4-state clock chain, with J₁ and J₂

An infinite chain has angles φ that are multiples of 90°. The energy is the sum over i of w = J₁·cos(φᵢ − φᵢ₋₁) + J₂·cos(φᵢ − φᵢ₋₂). Bound the least energy per site, E₀, over all sequences, for (J₁, J₂) = (−2, 1), (−4, 1) and (−9, 2).

Only the turns φᵢ − φᵢ₋₁ matter. Write each as a digit, in units of 90°. A sequence is a walk v → v′ on 4 states, the last symbol, and w(x) is the cost of appending x. For any function u, u(v′) − u(v) telescopes, so E₀ ≥ min [w + u(v′) − u(v)] over all steps. Any cycle's mean cost is an upper bound, and the best u reaches the minimum mean cycle.

For (−2, 1), no step is cheaper than appending 0 to 2, so E₀ ≥ −2 − 1 = −3. Let fₖ(v) = min [w + fₖ₋₁(v′)], with f₀ = 0, be the least cost of k steps from v.

v | w(0) | w(1) | w(2) | w(3) | f₁ | f₂ | f₃ | f₄
0 | −1 | 0 | 1 | 0 | −1 | −2 | −3 | −4
1 | −2 | −1 | 2 | 1 | −2 | −3 | −4 | −5
2 | −3 | 0 | 3 | 0 | −3 | −4 | −5 | −6
3 | −2 | 1 | 2 | −1 | −2 | −3 | −4 | −5

Cutting the walk into free pieces of k steps gives E₀ ≥ min fₖ/k = −3, −2, −5/3, −3/2. Karp's algorithm finds the cycle (0), which gives E₀ ≤ −1, leaving gaps of 50%, 25%, 17%, 13%. Gaps are relative to the full range of the energy per site, from the minimum to the maximum mean cycle, 4. Take u = min [fₖ + k] over k = 0 to 4. Then no excess Δ = w + u(v′) − u(v) + 1 is negative:

v | u | Δ(0) | Δ(1) | Δ(2) | Δ(3)
0 | 0 | 0 | 0 | 0 | 0
1 | −1 | 0 | 0 | 2 | 2
2 | −2 | 0 | 2 | 4 | 2
3 | −1 | 0 | 2 | 2 | 0

Δ vanishes along 0 → 0, which repeats (0), so E₀ = J₁ + J₂ = −1. Other cycles, such as (1), (3), (01) and (02), have no excess either. In all, 9 steps on 4 states lie on such cycles. The largest eigenvalue of their adjacency matrix is the root 2.6180 of x² − 3x + 1, whose logarithm, 0.962, is the residual entropy per site. Now vary J₁ alone. As E₀ is concave, certificates at the crossings and limits (not shown) prove the whole table.

a ground state | E₀ | range
(0) | 1 + J₁ | J₁ ≤ −2
(1) | −1 | −2 ≤ J₁ ≤ 2
(2) | 1 − J₁ | J₁ ≥ 2

For (−4, 1), no step is cheaper than appending 0 to 2, so E₀ ≥ −4 − 1 = −5.

v | w(0) | w(1) | w(2) | w(3) | f₁ | f₂ | f₃ | f₄
0 | −3 | 0 | 3 | 0 | −3 | −6 | −9 | −12
1 | −4 | −1 | 4 | 1 | −4 | −7 | −10 | −13
2 | −5 | 0 | 5 | 0 | −5 | −8 | −11 | −14
3 | −4 | 1 | 4 | −1 | −4 | −7 | −10 | −13

So E₀ ≥ min fₖ/k = −5, −4, −11/3, −7/2. Karp's algorithm finds the cycle (0), which gives E₀ ≤ −3, leaving gaps of 25%, 13%, 8.3%, 6.3%. Gaps are relative to the full range, 8. Take u = min [fₖ + 3k] over k = 0 to 4. Then no excess Δ = w + u(v′) − u(v) + 3 is negative:

v | u | Δ(0) | Δ(1) | Δ(2) | Δ(3)
0 | 0 | 0 | 2 | 4 | 2
1 | −1 | 0 | 2 | 6 | 4
2 | −2 | 0 | 4 | 8 | 4
3 | −1 | 0 | 4 | 6 | 2

Δ vanishes along 0 → 0, which repeats (0), so E₀ = J₁ + J₂ = −3. No other cycle ties. A cheapest fault, …(0) 10 (0)…, pays 2 on 0 → 1. Now vary J₁ alone.

a ground state | E₀ | range
(0) | 1 + J₁ | J₁ ≤ −2
(1) | −1 | −2 ≤ J₁ ≤ 2
(2) | 1 − J₁ | J₁ ≥ 2

For (−9, 2), no step is cheaper than appending 0 to 2, so E₀ ≥ −9 − 2 = −11.

v | w(0) | w(1) | w(2) | w(3) | f₁ | f₂ | f₃ | f₄
0 | −7 | 0 | 7 | 0 | −7 | −14 | −21 | −28
1 | −9 | −2 | 9 | 2 | −9 | −16 | −23 | −30
2 | −11 | 0 | 11 | 0 | −11 | −18 | −25 | −32
3 | −9 | 2 | 9 | −2 | −9 | −16 | −23 | −30

So E₀ ≥ min fₖ/k = −11, −9, −25/3, −8. Karp's algorithm finds the cycle (0), which gives E₀ ≤ −7, leaving gaps of 22%, 11%, 7.4%, 5.6%. Gaps are relative to the full range, 18. Take u = min [fₖ + 7k] over k = 0 to 4. Then no excess Δ = w + u(v′) − u(v) + 7 is negative:

v | u | Δ(0) | Δ(1) | Δ(2) | Δ(3)
0 | 0 | 0 | 5 | 10 | 5
1 | −2 | 0 | 5 | 14 | 9
2 | −4 | 0 | 9 | 18 | 9
3 | −2 | 0 | 9 | 14 | 5

Δ vanishes along 0 → 0, which repeats (0), so E₀ = J₁ + J₂ = −7. No other cycle ties. A cheapest fault, …(0) 10 (0)…, pays 5 on 0 → 1. Now vary J₁ alone.

a ground state | E₀ | range
(0) | 2 + J₁ | J₁ ≤ −4
(1) | −2 | −4 ≤ J₁ ≤ 4
(2) | 2 − J₁ | J₁ ≥ 4